Certified bond orders and spin densities of the trivinylmethyl radical in the Hubbard model

The molecule is C₇H₉, with the SMILES [CH2]C=C(C=C)C=C. Its seven carbons, numbered in that order, have one π orbital each, and the six bonds are 1–2–3–4–5, 6–7 and 3–6. The Hamiltonian is H = −t Σ hᵢⱼ + U Σ nᵢ↑nᵢ↓, where hᵢⱼ = Σσ (c†ᵢσ cⱼσ + h.c.) hops along a bond. Here t = 1 and U = 3, so energies are in units of t.

Consider the lowest state of this finite lattice model with seven π electrons and total spin S = Sᶻ = 1/2, or the equal mixture if there are several. We bound its expectation values of 10 local operators X, such as h₁₂, Sᶻ₃, n₁↑n₁↓ and S₁·S₂. A bond's order is ⟨hᵢⱼ⟩/2.

Bounds are rounded outwards (lower ones down, upper ones up). Ratios and percentages come from the printed numbers.

The Hückel levels are ±2, ±1 (twice) and 0, so seven free electrons leave an open shell, with one in the orbital at 0. Atom by atom, the frontier orbital is (0.50, 0, −0.50, 0, 0.50, 0, 0.50) at 0. A Lanczos vector of spin 1/2 over 1225 determinants shows that the lowest doublet has ⟨H⟩ ≤ −4.2874, against −3.5806 for the best determinant found, a correlation energy of 0.7068. So that doublet's ⟨X⟩ lies between the least and greatest values over all moments that obey its ceiling on ⟨H⟩, make ⟨A†B⟩ a positive semidefinite matrix, and have ⟨A†Z⟩ = 0 for Z = Σnᵢ − 7 and the total Sᶻ − 1/2 and S⁺. They are also invariant under particle–hole conjugation and the six permutations of the atoms that preserve H. A and B run over 1, cᵢσ, nᵢ, nᵢ↑nᵢ↓, cᵢ↑cᵢ↓ and the spins Sᵢ and the families below, together with adjoints, spin-rotated images and i ↔ j.

level | added | moments | ⟨H⟩ ≥ | room under the ceiling | room/correlation energy | seconds for all X
1 | nᵢ↓cᵢ↑ on the 7 atoms | 68 | −4.6209 | 0.3335 | 47% | 0.8
2 | Sᶻᵢcⱼ↑ + S⁻ᵢcⱼ↓ on the 6 bonds; Sᶻᵢcₖ↑ + S⁻ᵢcₖ↓ on the 6 pairs i, k two bonds apart | 163 | −4.3484 | 0.0610 | 8.6% | 1.9
3 | nᵢcⱼ↑ on the 6 bonds; c†ⱼ↓cᵢ↑cᵢ↓ on the 6 bonds; c†c and cc on all 21 pairs (the D, Q and G conditions); the spin-½ parts of c†cc, one factor per atom, on the 6 connected triples | 591 | −4.2965 | 0.0091 | 1.3% | 27
4 | stationarity conditions, ⟨[H, A†B]⟩ = 0, true of any eigenstate, for A and B of the form cᵢ↑ or nᵢ↓cᵢ↑ | 591 | −4.2950 | 0.0076 | 1.1% | 30

Each end of each interval on ⟨X⟩ has its own verified certificate.

X | free electrons | level 1 | level 2 | level 3 | level 4 | symmetry-averaged trial state
h₁₂ | 1.667 | [0.89, 1.67] | [1.17, 1.53] | [1.297, 1.436] | [1.348, 1.394] | 1.379
h₂₃ | 1.000 | [0.58, 1.13] | [0.74, 1.03] | [0.821, 0.934] | [0.858, 0.895] | 0.872
h₁₂ − h₂₃ | 0.667 | [−0.17, 1.00] | [0.20, 0.74] | [0.381, 0.598] | [0.454, 0.535] | 0.507
Sᶻ₁ | 0.125 | [−0.08, 0.31] | [0.071, 0.271] | [0.1462, 0.2132] | [0.1735, 0.1914] | 0.1841
Sᶻ₂ | 0.000 | [−0.20, 0.24] | [−0.17, 0.05] | [−0.1033, −0.0397] | [−0.0903, −0.0648] | −0.0808
Sᶻ₃ | 0.125 | [−0.23, 0.38] | [0.02, 0.29] | [0.134, 0.228] | [0.162, 0.209] | 0.190
n₁↑n₁↓ | 0.234 | [0.029, 0.151] | [0.068, 0.124] | [0.0838, 0.1056] | [0.0925, 0.0970] | 0.0955
n₃↑n₃↓ | 0.234 | [0.04, 0.28] | [0.096, 0.188] | [0.1238, 0.1604] | [0.1380, 0.1473] | 0.1419
S₁·S₂ | −0.260 | [−0.61, 0.62] | [−0.508, −0.367] | [−0.4754, −0.4217] | [−0.4597, −0.4387] | −0.4522
S₂·S₃ | −0.094 | [−0.65, 0.45] | [−0.255, −0.126] | [−0.2110, −0.1619] | [−0.1965, −0.1729] | −0.1816

Level 1 proves that the interaction lowers ⟨n₁↑n₁↓⟩. Level 2 proves that bond 1–2 has a higher order than 2–3 and that the interaction lowers ⟨S₁·S₂⟩. Level 3 proves that the spin density on atom 2 is negative. Subtracting level 4's intervals of h₁₂ and h₂₃ would give [0.453, 0.536], 1.02 times as wide as bounding the difference itself. Stationarity narrows the intervals by 50% for Sᶻ₃ up to 79% for n₁↑n₁↓.

A worse trial state raises the ceiling. At level 3 the interval for h₂₃ then grows like this:

ceiling raised by | room | interval | width/√room
0 | 0.0091 | [0.821, 0.934] | 1.2
0.009 | 0.0181 | [0.795, 0.955] | 1.2
0.03 | 0.0391 | [0.751, 0.986] | 1.2
0.1 | 0.1091 | [0.654, 1.042] | 1.2

From the first row to the third, the width goes as the room to the power 0.50, near the ½ expected if the least energy at fixed ⟨X⟩ is quadratic in ⟨X⟩.